O(3) quantum rotors on the Laves graph

Each site of the infinite Laves graph (the cubic (10,3)-a net) has a unit vector n with 3 components, whose squared angular momentum L² has levels l(l + 1). A site has 3 neighbours.
H = ½ Σ L_i² − 2 Σ_⟨ij⟩ n_i·n_j.
Bound the ground-state energy per site, e.

Bounds are rounded outwards (lower ones down, upper ones up). Gaps come from the printed bounds.

Write the coupling as −3n·γn, where the matrix γ has 1/3 on bonds. Then −1 ≤ γ ≤ 1, and dropping L² gives e ≥ −3. Next give each bond the share |γ_ij| of its ends' kinetic energy. Its ground state is rotation invariant, and there it is |γ_ij| times the pendulum L² − 6 cos θ, with cos θ = n_i·n_j, which is tridiagonal on the zonal harmonics C_l, since cos θ C_l = ((l + 1)C_(l+1) + l C_(l−1))/(2l + 1). Its off-diagonal entries are negative, so putting any positive numbers in place of the C_l bounds it by the least ratio of a row's value to its C_l. Successive ratios C_l/C_(l−1) = 0.51, 0.285, 0.177, 0.136, 1, 1, … give at least −3.066. The shares add up to ½ per site, so e ≥ −1.533.

Completing a square gives L_i² ≥ div F_i − F_i² for any tangent field F_i. For a matrix B = b(γ), let F_i be the part of (Bn)_i tangent to the sphere, and s = n_i·(Bn)_i. Then L_i² ≥ 2(B_ii − s) + s² − (Bn)_i², and s² − 2s ≥ −1. What is left of H is a quadratic form in unit vectors, which its extreme eigenvalue bounds, so
e ≥ tr b − 1/2 − ½ max(b² + 6γ),
with the trace taken per site and the maximum over −1 ≤ γ ≤ 1. Closed walks give tr γ² = 3/3² = 1/3, tr γ⁴ = 15/3⁴ and tr γ⁶ = 87/3⁶, while tr γ = tr γ³ = tr γ⁵ = 0.
b = 2.04 − 1.47γ has tr b = 2.04 and b² + 6γ = 4.1616 + 0.0024γ + 2.1609γ² ≤ 6.325, so e ≥ −1.623.
b = 2.42 − 1.48γ − 0.61γ² has tr b ≈ 2.21667 and b² + 6γ = 5.8564 − 1.1632γ − 0.762γ² + 1.8056γ³ + 0.3721γ⁴ ≤ 6.109, so e ≥ −1.338.
b = 2.46 − 1.22γ − 0.61γ² − 0.4γ³ has tr b ≈ 2.25667 and b² + 6γ = 6.0516 − 0.0024γ − 1.5128γ² − 0.4796γ³ + 1.3481γ⁴ + 0.488γ⁵ + 0.16γ⁶ ≤ 6.053, so e ≥ −1.270.
The spherical model's b = √(6 − 6γ) has tr b ≥ 2.3167 by Gauss quadrature, so e ≥ −1.184, which is the spin-wave energy less 1/2.

From above, independent rotors with |ψ|² = exp(κ cos θ) have ⟨cos θ⟩ = m(κ) = coth κ − 1/κ and energy ¼κm − 3m². At κ = 4.3, m = 0.7678 and e ≤ −0.943. If |ψ|² is the distribution of the directions of correlated Gaussian vectors, the bound is only −0.715.

The table collects the lower bounds, by the degree of b. Gaps to −0.943 are relative to the best trial state's |e|, 0.943.
method | e ≥ | gap | seconds
single bonds | −1.533 | 63% | –
degree 1 | −1.623 | 72% | 0.005
degree 2 | −1.338 | 42% | 0.01
degree 3 | −1.270 | 35% | 0.01
degree 5 | −1.212 | 29% | 0.02
degree 8 | −1.190 | 26% | 0.08
square root | −1.184 | 26% | 0.09
So −1.184 ≤ e ≤ −0.943. Second-order perturbation theory gives −(3/2 × 4)/6 ≈ −1.000, which isn't excluded. Spin waves give −3 + 2.317 ≈ −0.68, above a trial state.

With N components, the coupling scaled as N(N − 1), and the better lower bound's gap relative to the size of the upper bound:
N | factor | e ≥ (bonds) | e ≥ (square root) | e ≤ | state | gap
2 | 1/3 | −0.536 | −0.457 | −0.352 | product | 30%
5 | 10/3 | −4.93 | −3.55 | −2.86 | product | 24%
9 | 12 | −17.33 | −11.90 | −10.15 | Gaussian | 17%
16 | 40 | −57.02 | −38.24 | −34.99 | Gaussian | 9.3%
32 | 496/3 | −233.70 | −154.40 | −147.67 | Gaussian | 4.6%